A moment bootstrap for the Kondo lattice model on the cross-linked ladder at n = 1

Spin-½ electrons move on an infinite one-dimensional lattice with sites A and B in each cell. Each site i also has a localized spin ½, labelled i′. Each cell's bonds, with the far end's cell offset in brackets, are of three types:
  α (legs): A–A(1), B–B(1), with t = 1
  β (rungs): A–B, with t = 1
  γ (diagonals): A–B(1), B–A(1), with t = −0.3
Each site has five bonds.

  H = −Σ_bonds t T_ij + Σ_sites J_K S_i·S_i′,

with T_ij = Σ_σ (c†_iσ c_jσ + h.c.), n_i = n_i↑ + n_i↓ and S_i the spin at i. Here J_K = 2. There is n = 1 electron per site, and e is the ground-state energy per site. Which families of operators raise the lower bound on e most?

Bounds on e are rounded outwards (lower ones down, upper ones up). Gaps and percentages come from the rounded bounds.

For any operators O_a, the matrix ⟨O_a† O_b⟩ is positive semidefinite. The expectation values (moments) of a ground state averaged over the symmetries of H obey this. So the least energy of all symmetric moments that do, and that have the given density, is a lower bound, which a sum of squares certifies. Sites are named by position, so B1 is site B of cell 1. The equation of motion
  [c↑(A1), H] = −[c↑(A0) + c↑(B1) + c↑(A2)] + 0.3 [c↑(B0) + c↑(B2)] + (S(A1′)·σ c(A1))↑
suggests which O to try, with σ the Pauli matrices.

Positive density matrices on single bonds, kept throughout, give e ≥ −3.73949. At that optimum the amplitudes g = ⟨c†_i↑ c_j↑⟩ around the unprimed orbital of a site have Σg² = 5 × 0.475² ≈ 1.128, above Pauli's limit ⟨n↑⟩(1 − ⟨n↑⟩) = 0.500 × 0.500 ≈ 0.250. Operators are taken from windows: those of radius 0 to 3, counted in bonds, around the sites A0 B0 A1 hold 3, 8, 12 and 16 sites. Taking as O every c_i and c†_i in the largest window gives −2.63483. That optimum has Σg² = 3 × 0.239² + 2 × 0.000² ≈ 0.171. The orbital is empty, spin up, spin down or doubly occupied with probabilities 0.078, 0.422, 0.422 and 0.078, for which Cauchy–Schwarz allows 0.422(√0.078 + √0.078)² ≈ 0.132, so no state has these moments. Adding b_iσ = (2n_i,−σ − 1)c_iσ and S_i′ c_i gives −2.08450. With windows of radius 0, 1, 2 and 3 this bound is −2.60614, −2.09147, −2.08524 and −2.08450.

Upper bounds come from trial states. Uncorrelated sites, filled at random so as to minimize just the on-site terms, have energy −1.5. A Fermi sea among frozen local spins (hardly any net spin) gives e ≤ −1.57187. Matrix-product states of bond dimension 16, 40 and 100 give e ≤ −1.94683, −1.99393 and −2.00220. A gap is the distance from a lower bound to −2.00220, relative to the energy −1.5 + 2.00220 = 0.50220 gained over the uncorrelated sites.

Each round now tries every remaining family and keeps the best. One-site operators fill the window of radius 1, and the others that of radius 0, which has 3 bonds. Here a pair i, j is a bond; a triple i, j, k is any three connected sites; ñ_i = n_i − 1. Adjoints and all spin components are included, and an index may be primed. A ground state also has ⟨[H, O]⟩ = 0, which is tried for number-conserving O of low degree whose equation needs no new moments. Each entry is the rise of the rounded lower bound, in percent of the distance 0.08230 from −2.08450 to the upper bound, and 0 stands for anything under 0.05.
family | new moments at first | round 1 | round 2 | round 3 | round 4 | round 5 | round 6
{n_i, n_i², S_i S_i′, S_i, c†_i c_j} | 95 | 0 | 0.2 | 0.3 | 0.3 | 0.2 | 0.2
{c_i c_i, c_i c_j} | 18 | 0 | 0 | 0 | 0 | 0 | 0
ñ_i c_j | 108 | 0.1 | 0.8 | 0.3 | 0.7 | kept | kept
S_i c_j | 301 | 28.5 | kept | kept | kept | kept | kept
c†_i c_j c_j | 113 | 0.9 | 0.8 | 0.3 | 0.6 | 0.7 | 3.1
S_i S_j | 48 | 0 | 0 | 0 | 0 | 0 | 0
ñ_i ñ_j | 3 | 0 | 0 | 0 | 0 | 0 | 0
{c†_i b_j, b†_i b_j} | 45 | 0 | 0 | 0 | 0 | 0 | 0
S_i b_j | 325 | 14.8 | 6.4 | kept | kept | kept | kept
c†_i c_j c_k | 304 | 0 | 0.6 | 0.7 | kept | kept | kept
ñ_i ñ_j c_k | 160 | 0 | 0 | 0 | 0 | 0 | 0
⟨[H, O]⟩ = 0 | 0 | no equations | 0.3 | 0.3 | 0.4 | 0.9 | kept
Once ⟨[H, O]⟩ = 0 is in, the gain from c†_i c_j c_j grows from 0.7% to 3.1%. Once S_i c_j is in, the gain from ñ_i c_j grows from 0.1% to 0.8%.

In the ladder each row adds to those above it. The last columns are some uncertified means at one optimum. Sums and limits use their unrounded values.
added | moments | largest matrix | seconds for this solve alone | lower bound | gap | S_i·S_i′ | T_ij on α | T_ij on β | T_ij on γ | Σg² | its Cauchy–Schwarz limit
bonds only | 102 | 10 | <0.1 | −3.73949 | 346% | −0.160 | 1.900 | 1.900 | −1.900 | 1.128 | 0.248
c_i | 114 | 16 | <0.1 | −2.63483 | 126% | −0.602 | 0.954 | 0.954 | 0.000 | 0.171 | 0.132
{b_i, S_i′ c_i} | 186 | 48 | 0.1 | −2.08450 | 16% | −0.544 | 0.659 | 0.602 | −0.122 | 0.079 | 0.146
S_i c_j | 487 | 60 | 0.3 | −2.06105 | 12% | −0.534 | 0.682 | 0.576 | −0.080 | 0.080 | 0.159
S_i b_j | 834 | 72 | 1 | −2.05575 | 11% | −0.532 | 0.679 | 0.576 | −0.087 | 0.079 | 0.163
c†_i c_j c_k | 1150 | 78 | 1 | −2.05520 | 11% | −0.531 | 0.680 | 0.574 | −0.088 | 0.079 | 0.164
ñ_i c_j | 1254 | 84 | 2 | −2.05464 | 10% | −0.530 | 0.682 | 0.573 | −0.086 | 0.080 | 0.164
⟨[H, O]⟩ = 0 | 1254 | 84 | 2 | −2.05388 | 10% | −0.538 | 0.667 | 0.568 | −0.088 | 0.077 | 0.160
c†_i c_j c_j | 1358 | 90 | 2 | −2.05130 | 9.8% | −0.542 | 0.656 | 0.568 | −0.091 | 0.075 | 0.161
all the others at once | 1781 | 93 | 3 | −2.05056 | 9.6% | −0.542 | 0.655 | 0.568 | −0.094 | 0.075 | 0.161
A spin with five neighbours has Σ_j S_i·S_j ≥ −1.75. In the row 'bonds only', the unprimed orbital of a site holds a spin with probability 0.542, which allows −0.949, yet the sum is −1.789. The later rows respect this to 0.01 on that orbital.

From the bound −2.05130 after round 6, leaving out c_i costs 0.33709; {b_i, S_i′ c_i} costs 0.33424; S_i c_j costs 0.01877; S_i b_j costs 0.00399; ñ_i c_j costs 0.00280; ⟨[H, O]⟩ = 0 costs 0.00274; c†_i c_j c_j costs 0.00258; c†_i c_j c_k costs 0.00166.

The gap 0.04836 of the best bound splits among the terms of H by the difference of their uncertified means:
term | coefficient per site | mean in the bound | in the best trial state | part of the gap
S_i·S_i′ | 2 | −0.5417 | −0.5406 | 0.0022
T_ij on α bonds | −1 | 0.6548 | 0.6094 | 0.0454
T_ij on β bonds | −0.5 | 0.5684 | 0.5617 | 0.0034
T_ij on γ bonds | 0.3 | −0.0941 | −0.1026 | −0.0026

Result: −2.05056 ≤ e ≤ −2.00220, a gap of 9.6%. The best mean-field energy found, −1.57187, is too high by 0.43033 to 0.47869.